H in a slab of width 11, m = 1: bounding the mean inverse radius from both sides by a moment bootstrap

An electron moves at distance r from a nucleus of charge 1 fixed at the origin. A hard wall confines it to −3 ≤ z ≤ 8. E is the lowest level with angular momentum 1 about the z axis. In atomic units
  H = −∇²/2 + V, with V = −1/r.
Take it as known from a trial state that E ≤ −0.098886. The trial state's other means are not bounds, however. The task is to bound the mean inverse radius in the exact state, without a basis set.

The configurations are |z| ≤ r with −3 ≤ z ≤ 8. The lowest state is unique and has no nodes beyond those that its symmetry forces, so it is χ times a function of r and z, where χ = x + iy. As ∇²χ = 0, ∇²(χf) = χΔf, where Δf = ∇²f + 2∇χ·∇f/χ. Then
  |∇r|² = 1, |∇z|² = 1, ∇r·∇z = z/r, Δr = 4/r, Δz = 0.
The quantity to bound is the mean of O = 1/r. In the trial state, which comes from a large variational calculation, this mean is about 0.26 (computed).

Let ψ be the lowest state, ⟨X⟩ the mean of X with weight |ψ|², and g = ∇ ln(ψ/χ). For any function f, ⟨f(H − E)⟩ = 0, which after integrating by parts reads
  ⟨f|g|²/2 + f(V − E) − Δf/4⟩ = 0.
For any vector field Y, integrating by parts gives
  ⟨Y·g + div Y/2⟩ = 0,
where div includes the weight |χ|², so that div(h∇v) = ∇h·∇v + hΔv. Here Y and ∇f must stay bounded near the charges, have no jumps, and grow at most like a power, so that no boundary term is left. The bootstrap keeps a few of these identities, forgets that they come from a wave function, and allows any probability distribution of the configuration and of g that satisfies them. The bound is the most extreme mean of any allowed distribution. An identity that this distribution already satisfies can't improve it alone. One that it violates may not either, if other distributions tie with it. To prove a bound, add the identities with multipliers, so that f and Y become sums. Completing the square in g gives
  ⟨f(V − E) − Δf/4 + div Y/2 − |Y|²/(2f)⟩ ≤ 0, provided that f ≥ 0.
As f ≥ 0, this stays true with E raised to −0.098886. Call the function in these brackets U. Then if O + U ≥ C everywhere, ⟨O⟩ ≥ C, and if O − U ≤ C everywhere, ⟨O⟩ ≤ C. “Proved” means that this was verified rigorously for all configurations by Bernstein subdivision. Proved bounds are rounded outwards. Limits are for ε → 0⁺, and a vanishing probability can still add to a mean that is large there. The distributions are rounded, so they meet even the kept identities only to within about 3% of their terms.

Each round scans a list of 26 simple identities for single additions, taking each f with its matching Y. It also looks for groups, by adding all the identities up to some degree and, if they gain, dropping the least useful in turn. It sets aside additions that gain too little, are numerically doubtful, or would bring more than 6 new identities or 14 in all. Of the rest it keeps the one with the largest estimate of ln(old gap/new gap)/(n + 1), even if another has a better bound. Here n is the number of identities added, and the gap is to the trial state's mean of O. Any other additions shown are picked afterwards, and only if their bounds are worse and don't nearly tie. The tests on the distributions also come afterwards, and play no part in the choice.

First the lower bound. Start with (1) and (2):
  (1) f = 1: ⟨|g|²⟩/2 − ⟨1/r⟩ − E = 0.
  (2) Y = ∇r: ⟨∇r·g⟩ + 2⟨1/r⟩ = 0.
With f = 2.2 and Y = 0.6∇r, ⟨O⟩ ≥ 0.135 is proved.
The allowed distribution with the smallest ⟨O⟩ is about this one (computed), which no wave function has:
  probability 0.948 at r = 8, z = 3 (at 68° to +z), with g = −0.273∇r
  probability 0.052 at r = 3, z = 3 (along +z), with g = −0.273∇r

Round 1. Some of the candidate identities, tested on this distribution with E = −0.098886:
  (3) f = r: ⟨r|g|²⟩/2 − ⟨1/r⟩ − 1 − E⟨r⟩ = 0.
    Here the left side is 0.29 − 0.14 − 1.00 + 0.77 ≈ −0.08.
  (4) Y = r∇r: ⟨r∇r·g⟩ + 5/2 = 0.
    Here the left side is −2.11 + 2.50 ≈ 0.39.
  (5) f = z: ⟨z|g|²⟩/2 − ⟨z/r⟩ − E⟨z⟩ = 0.
    Here the left side is 0.112 − 0.408 + 0.297 ≈ 0.001.
  (6) Y = z∇r: ⟨z∇r·g⟩ + 5⟨z/r⟩/2 = 0.
    Here the left side is −0.82 + 1.02 ≈ 0.20.
  (7) Y = ∇z: ⟨∇z·g⟩ = 0.
    Here the left side is −0.111.
Adding identities to those kept so far would give (computed):
  (3) and (4): ⟨O⟩ ≥ 0.160
  (5) and (6): no gain (meaning under about 1% of what is left to gain)
  (7): no gain
Keep (3) and (4). Leaving one of them out would give, for example (computed):
  (3) alone: no gain
With f = 0.15 + 0.36r and Y = (0.16r − 0.2)∇r, ⟨O⟩ ≥ 0.158 is proved.
One more round was tried, but did not end in a better proved bound.

Now the upper bound. Start with (1) and (2).
With f = 2.2 and Y = 1.6∇r, ⟨O⟩ ≤ 0.365 is proved.
The allowed distribution with the largest ⟨O⟩ is about this one (computed), which no wave function has:
  probability 1 at r = 3, z = 3 (along +z), with g = −0.727∇r
  probability 0.031ε at r = ε, z = 0 (at the origin, at 90° to +z), with g = −0.727∇r

Round 1. Some of the candidate identities, tested on this distribution with E = −0.098886:
  (3) as above.
    Here the left side is 0.79 − 0.36 − 1.00 + 0.30 ≈ −0.27.
  (4) as above.
    Here the left side is −2.18 + 2.50 ≈ 0.32.
  (8) f = r²: ⟨r²|g|²⟩/2 − 5/2 − ⟨r⟩ − E⟨r²⟩ = 0.
    Here the left side is 2.38 − 2.50 − 3.00 + 0.89 ≈ −2.23.
  (9) Y = r²∇r: ⟨r²∇r·g⟩ + 3⟨r⟩ = 0.
    Here the left side is −6.54 + 9.00 ≈ 2.46.
  (10) f = z²: ⟨z²|g|²⟩/2 − 1/2 − ⟨z²/r⟩ − E⟨z²⟩ = 0.
    Here the left side is 2.38 − 0.50 − 3.00 + 0.89 ≈ −0.23.
  (11) Y = z²∇r: ⟨z²∇r·g⟩ + 3⟨z²/r⟩ = 0.
    Here the left side is −6.54 + 9.00 ≈ 2.46.
  (12) f = rz: ⟨rz|g|²⟩/2 − 3⟨z/r⟩/2 − ⟨z⟩ − E⟨rz⟩ = 0.
    Here the left side is 2.38 − 1.50 − 3.00 + 0.89 ≈ −1.23.
  (13) Y = rz∇r: ⟨rz∇r·g⟩ + 3⟨z⟩ = 0.
    Here the left side is −6.54 + 9.00 ≈ 2.46.
  (7) as above.
    Here the left side is −0.727.
Adding identities to those kept so far would give (computed):
  (3), (4), (8) and (9): ⟨O⟩ ≤ 0.319
  (10) and (11): no gain
  (12) and (13): no gain
  (7): no gain
  (3) and (4): no gain
Keep (3), (4), (8) and (9). Leaving one of them out would give, for example (computed):
  (3), (4) and (8) alone: ⟨O⟩ ≤ 0.350
  (3), (8) and (9) alone: no gain
With f = 4.86 − 1.22r + 0.08r² and Y = (2.32 − 0.5r + 0.03r²)∇r, ⟨O⟩ ≤ 0.32 is proved.
One more round was tried, but did not end in a better proved bound.

Together, 0.158 ≤ ⟨O⟩ ≤ 0.32.